A one-dimensional complex A₂B with contact forces

The real line holds two bosons A of mass 1 and charge −1 and one particle B of mass 4 and charge 4. H = Σpᵢ²/2mᵢ + Σgᵢⱼδ(xᵢ − xⱼ) over three pairs (ħ = 1), with the charges' products g(AA) = 1 and g(AB) = −4. Is A₂B stable, and where is the bottom E of its spectrum?

Decimal bounds, including those on the margin of stability, are rounded outwards (lower ones down, upper ones up). Percentages come from the printed bounds.

A pair of reduced mass μ has the cusp exp(−κ|x|), with κ = −μg: κ(AA) = −1 × 1/2 = −1/2 and κ(AB) = 4 × 4/5 = 16/5. So AB is bound at −½ × 16/5 × 4 = −32/5.

Hall–Post: the internal kinetic energy is the sum of the pairs' relative ones with weights (mᵢ + mⱼ)/6, and each weight divides that pair's energy. Dropping the AA repulsion leaves E ≥ −2 × (32/5)/(5/6) = −384/25 = −15.3600.

Barta: E is at least the least Hψ/ψ of any positive ψ. The product ψ of the three cusps cancels every δ, and decays in each gap at the rate a = Σκ of the pairs spanning it. With vᵢ = −∂ᵢ ln ψ/mᵢ, the two orderings up to reflection have
ordering | a | v | Hψ/ψ = −Σ½mv² | probability
AAB | 27/10, 32/5 | −27/10, −37/10, 8/5 | −729/200 − 1369/200 − 128/25 = −1561/100 | 27/59
ABA | 27/10, 27/10 | −27/10, 0, 27/10 | −729/200 − 729/200 = −729/100 | 32/59
The least value, in AAB, proves E ≥ −1561/100 = −15.6100. The probabilities go as 1/Πa, halved for ABA with no separate mirror image, and averaging gives E ≤ −2619/236 ≤ −11.0974.

The v need not be a gradient. Squaring ∂ᵢ + mᵢvᵢ proves E ≥ −max Σ½mv² whenever the separation speeds of two neighbours, before and after their exchange, add up to at least −2g: −2 for AA and 8 for AB. The optimum rounds to this, with v reversed and negated in mirror images.
ordering | v | Σ½mv²
AAB | −2.24, −3.24, 1.37 | 11.5114
ABA | −3.39, 0, 3.39 | 11.4921
In AAB, for instance, AA has 2 × (−1) = −2 and AB has 4.61 + 3.39 = 8 with ABA. Hence E ≥ −11.5114.

For an upper bound, let the rate in a gap depend freely on the two groups that it separates: a = 3 for A–AB and 6.1 for B–A₂.
ordering | probability | v | Σ½mv² | contacts Σga
AAB | 0.4959 | −3, −3.1, 1.525 | 13.96 | 3 − 24.4 = −21.4
ABA | 0.5041 | −3, 0, 3 | 9.000 | −12 − 12 = −24
The unrounded entries give E ≤ −11.2530, and sums of 3, 8 and 24 such functions, with identical particles told apart and then symmetrized, give −11.3221, −11.3375 and −11.3418 (0.38 s).

Against E ≤ −11.3418, relative gaps are 35% for Hall–Post, 38% for Barta and 1.4% for the unrounded v, whose bound is −11.5028 (3 ms). Dropping the AA repulsion lowers that to −12.931. Uncertified, the optimum's multipliers (and the trial state) give probability 0.553 (0.515) to AAB and 0.447 (0.485) to ABA, while ⟨δ⟩ is 1.24 (1.39) for AA and 3.03 (3.01) for AB.

Thresholds are −32/5 for A + AB and 0 for B + A₂. So A₂B is stable, by at least 4.9418 and at most 5.1028, against A + AB.